BC¹⁰⁺ at a bond length of 1, lowest π state: from a local energy fitted at a few configurations to a proof

An electron moves around two fixed nuclei on the z axis: A, of charge 6, at z = −0.5, and B, of charge 5, at z = 0.5. Its distances are a from A and b from B. E is the lowest level with angular momentum 1 about the z axis. In atomic units, without the constant Coulomb energy between A and B,
  H = −∇²/2 + V, with V = −6/a − 5/b.
A large variational calculation gives E ≈ −9.40695 (computed), and the continuum for this symmetry starts at 0. The task is to prove a lower bound without a basis set.

Use the prolate spheroidal coordinates λ = a + b and μ = a − b, and let p = λ² − μ², so that λ ≥ 1, −1 ≤ μ ≤ 1 and V = 2μ/p − 22λ/p. The lowest state is unique and has no nodes beyond those that its symmetry forces, so it is χ times a function of λ and μ, where χ = x + iy. As ∇²χ = 0, ∇²(χf) = χΔf, where Δf = ∇²f + 2∇χ·∇f/χ. Then
  |∇λ|² = 4(λ² − 1)/p, |∇μ|² = 4(1 − μ²)/p, ∇λ·∇μ = 0, Δλ = 16λ/p, Δμ = −16μ/p.

The local energy of φ = χ exp(−S) is
  W = Hφ/φ = V + ΔS/2 − |∇S|²/2.
For any state ψ of this form, integration by parts gives ⟨ψ|H − W|ψ⟩ = ∫|∇ψ − ψ∇φ/φ|²/2 ≥ 0, so E ≥ inf W (Barta's inequality). Here S must be finite inside the region. It may have cusps, but no kink across a surface, which would add a delta function to W. It is easy to choose the coefficients that maximize the lowest W on a sample of configurations, but that proves nothing, since the optimum tends to push W down wherever it is not sampled. So minimize W numerically to find a counterexample, a simple configuration where W is lower, add it to the sample, and optimize again. The coefficients are rounded one at a time, optimizing the rest again. Rounding can lower W a little. The final bound is a round number just below inf W, and its gap to E comes from the printed numbers. Where W can diverge, the constraint is that its leading coefficient is not negative. Limits are for ε → 0⁺.

Take S = αλ + βμ + γ ln(4 − μ) + δλ/(2 + λ) + η/(2 − μ), for which
  W = 2(4α − 11)λ/p + 2(1 − 4β)μ/p + 8δλ/(p(2 + λ)) − 4δ(λ² − 1)/(p(2 + λ)²) − 8δλ²/(p(2 + λ)²) + 4δλ(λ² − 1)/(p(2 + λ)³) − 8ημ/(p(2 − μ)²) + 4η(1 − μ²)/(p(2 − μ)³) + 8γμ/(p(4 − μ)) − 2γ(1 − μ²)/(p(4 − μ)²) − 2(α + δ/(2 + λ) − δλ/(2 + λ)²)²(λ² − 1)/p − 2(1 − μ²)(β + η/(2 − μ)² − γ/(4 − μ))²/p.
The last three terms of S were picked by scanning about 40 simple ones, with constants sized from the variational wave function. That scan already optimized S over all configurations, and proved E ≥ −9.44 with
  S = 2.12λ + 4.959μ + 19.2 ln(4 − μ) − 1.14λ/(2 + λ) + 0.8/(2 − μ).
Here the coefficients are found again from a sample, and the known optimum's gap to E sets how finely to round, and when to stop.

Begin with a sample of typical configurations, drawn at random from the variational wave function and moved to the nearest points of a coarse grid:
  λ = 1.2, μ = 0 (in the midplane): W ≈ −18.333 + 6.6667α − 0.086806γ + 1.2275δ + 0.34722η − (0.78174α + 0.15268δ)² − (1.1785β − 0.29463γ + 0.29463η)²
  λ = 1.5, μ = −1 (on the axis, 0.25 from A): W ≈ −28 + 9.6α + 6.4β − 1.28γ + 1.3808δ + 0.71111η − (1.4142α + 0.23089δ)²
  λ = 2, μ = −1 (on the axis, 0.50 from A): W = −2α² − αδ/2 − δ²/32 + 16α/3 + 8β/3 − 8γ/15 + 13δ/24 + 8η/27 − 46/3
  λ = 2, μ = −0.5 (0.75 from A): W ≈ −12 + 4.267α + 1.067β − 0.2568γ + 0.4333δ + 0.2219η − (1.265α + 0.1581δ)² − (0.6325β − 0.1405γ + 0.1012η)²
  λ = 1.5, μ = −0.5 (0.50 from A): W ≈ −17 + 6α + 2β − 0.48148γ + 0.86297δ + 0.416η − (1.118α + 0.18254δ)² − (0.86603β − 0.19245γ + 0.13856η)²
  λ = 3, μ = −0.5 (1.3 from A): W ≈ −7.6571 + 2.7429α + 0.45714β − 0.11005γ + 0.16091δ + 0.095086η − (1.3522α + 0.10818δ)² − (0.41404β − 0.092009γ + 0.066246η)²
  λ = 3, μ = 0 (in the midplane): W ≈ −7.3333 + 2.6667α − 0.013889γ + 0.15644δ + 0.055556η − (1.3333α + 0.10667δ)² − (0.4714β − 0.11785γ + 0.11785η)²
  λ = 3, μ = −1 (on the axis, 1.0 from A): W = −2α² − 8αδ/25 − 8δ²/625 + 3α + β − γ/5 + 22δ/125 + η/9 − 17/2
  λ = 1.2, μ = 1 (on the axis, 0.10 from B): W ≈ −55.4545 + 21.8182α − 18.1818β + 6.06061γ + 4.01722δ − 18.1818η − (1.41421α + 0.276214δ)²
The last three were added one at a time, because the fits to smaller samples lost too much in rounding.

Round 1. The best coefficients for the sample are about η = −0.95, δ = 0.64, γ = 7.4, β = 2.805 and α = 1.845, and the lowest W in it is then −9.307. That is above the computed E, so W must be lower somewhere else.
A counterexample is λ = 1, μ = 0.9 (between A and B, 0.050 from B), where
  W ≈ −106.316 + 42.1053α − 37.8947β + 12.016γ + 9.35673δ − 28.3127η − (1.41421β − 0.456198γ + 1.16877η)².
With these coefficients that is −13.39. Add it to the sample.

Round 2. The best coefficients for the sample are about η = −1.1, δ = 1, γ = 7.4, β = 2.818 and α = 1.78, and the lowest W in it is then −9.315. That is above the computed E, so W must be lower somewhere else.
A counterexample is λ = 1, μ = 0.8 (between A and B, 0.10 from B), where
  W ≈ −56.667 + 22.222α − 17.778β + 5.3602γ + 4.9383δ − 10.031η − (1.4142β − 0.44194γ + 0.98209η)².
With these coefficients that is −11.70. Add it to the sample.

Round 3. The best coefficients for the sample are about η = −1.6, δ = 1.1, γ = 6.5, β = 2.691 and α = 1.768, and the lowest W in it is then −9.336. That is above the computed E, so W must be lower somewhere else.
A counterexample is λ = 1.2, μ = 0.7 (0.25 from B), where
  W ≈ −26.316 + 10.105α − 5.8947β + 1.6877γ + 1.8606δ − 2.5106η − (0.96245α + 0.18798δ)² − (1.0362β − 0.314γ + 0.61313η)².
With these coefficients that is −10.98. Add it to the sample.

Round 4. The best coefficients for the sample are about η = −0.28, δ = −1.15, γ = 14.75, β = 4.125 and α = 2.1142, and the lowest W in it is then −9.397. That is above the computed E, so W must be lower somewhere else.
A counterexample is λ = 1, μ = 0.5 (between A and B, 0.25 from B), where
  W ≈ −28 + 10.667α − 5.3333β + 1.3605γ + 2.3704δ − 1.1852η − (1.4142β − 0.40406γ + 0.62854η)².
With these coefficients that is −9.866. Add it to the sample.

Round 5. The best coefficients for the sample are about η = −0.51, δ = −0.35, γ = 13.6, β = 3.935 and α = 2.001, and the lowest W in it is then −9.428.
A counterexample is λ = 1.4, μ = 0.5 (0.45 from B), where
  W ≈ −17.427 + 6.5497α − 2.3392β + 0.59673γ + 1.0189δ − 0.51982η − (1.0596α + 0.18333δ)² − (0.93659β − 0.2676γ + 0.41626η)².
With these coefficients that is −9.757. Add it to the sample.

Round 6. The best coefficients for the sample are about η = 0.65, δ = −1.15, γ = 17.7, β = 4.6065 and α = 2.12, and the lowest W in it is then −9.432.
A counterexample is λ = 1, μ = −0.9 (between A and B, 0.050 from A), where
  W ≈ −125.263 + 42.1053α + 37.8947β − 7.81692γ + 9.35673δ + 4.66992η − (1.41421β − 0.288615γ + 0.168159η)².
With these coefficients that is −9.819. Add it to the sample.

Round 7. The best coefficients for the sample are about η = 0.69, δ = −1.15, γ = 18.01, β = 4.677 and α = 2.1202, and the lowest W in it is then −9.433.
A counterexample is λ = 1, μ = −0.8 (between A and B, 0.10 from A), where
  W ≈ −65.5556 + 22.2222α + 17.7778β − 3.79051γ + 4.93827δ + 2.44979η − (1.41421β − 0.294628γ + 0.180384η)².
With these coefficients that is −9.601. Add it to the sample.

Round 8. The best coefficients for the sample are about η = 0.72, δ = −1.15, γ = 18.36, β = 4.76 and α = 2.1203, and the lowest W in it is then −9.434.
A counterexample is λ = 1, μ = −0.7 (between A and B, 0.15 from A), where
  W ≈ −45.8824 + 15.6863α + 10.9804β − 2.42679γ + 3.48584δ + 1.70945η − (1.41421β − 0.300897γ + 0.193994η)².
With these coefficients that is −9.504. Add it to the sample.

Round 9. The best coefficients for the sample are about η = 0.75, δ = −1.14, γ = 18.62, β = 4.821 and α = 2.1195, and the lowest W in it is then −9.435.
A counterexample is λ = 1.1, μ = −0.6 (0.25 from A), where
  W ≈ −29.8824 + 10.3529α + 5.64706β − 1.29879γ + 2.08827δ + 1.00672η − (0.702935α + 0.146292δ)² − (1.22714β − 0.26677γ + 0.18153η)².
With these coefficients that is −9.452. Add it to the sample.

Round 10. The best coefficients for the sample are about η = 0.79, δ = −1.14, γ = 19.01, β = 4.9115 and α = 2.1196, and the lowest W in it is then −9.437.
A counterexample is λ = 1.25, μ = −0.57 (0.34 from A), where
  W ≈ −23.142 + 8.0802α + 3.6846β − 0.85849γ + 1.424δ + 0.68639η − (0.95342α + 0.18053δ)² − (1.0445β − 0.22856γ + 0.15814η)².
With these coefficients that is −9.442. Add it to the sample.

Round 11. The best coefficients for the sample are about η = 0.76, δ = −1.13, γ = 18.8, β = 4.866 and α = 2.119, and the lowest W in it is then −9.438.
A counterexample is λ = 2, μ = −0.6 (0.70 from A), where
  W ≈ −12.4176 + 4.3956α + 1.31868β − 0.303288γ + 0.446429δ + 0.235086η − (1.28388α + 0.160485δ)² − (0.592999β − 0.128913γ + 0.0877218η)².
With these coefficients that is −9.441. Add it to the sample.

Round 12. The best coefficients for the sample are about η = 0.8, δ = −1.14, γ = 19.2, β = 4.958 and α = 2.1199, and the lowest W in it is then −9.438.
No configuration is much lower now. With S = 2.1199λ + 4.958μ + 19.2 ln(4 − μ) − 1.14λ/(2 + λ) + 0.8/(2 − μ), the inequality W ≥ −9.44, with its denominators cleared, was verified rigorously for all configurations by Bernstein subdivision. That proves E ≥ −9.44, which leaves a gap of 0.033 to the computed E. This bound is the same as the one that the scan had already proved. Without rounding, the lowest W in the sample could reach −9.437 (computed). So no coefficients can give more than about that, and the rest of the gap needs more terms.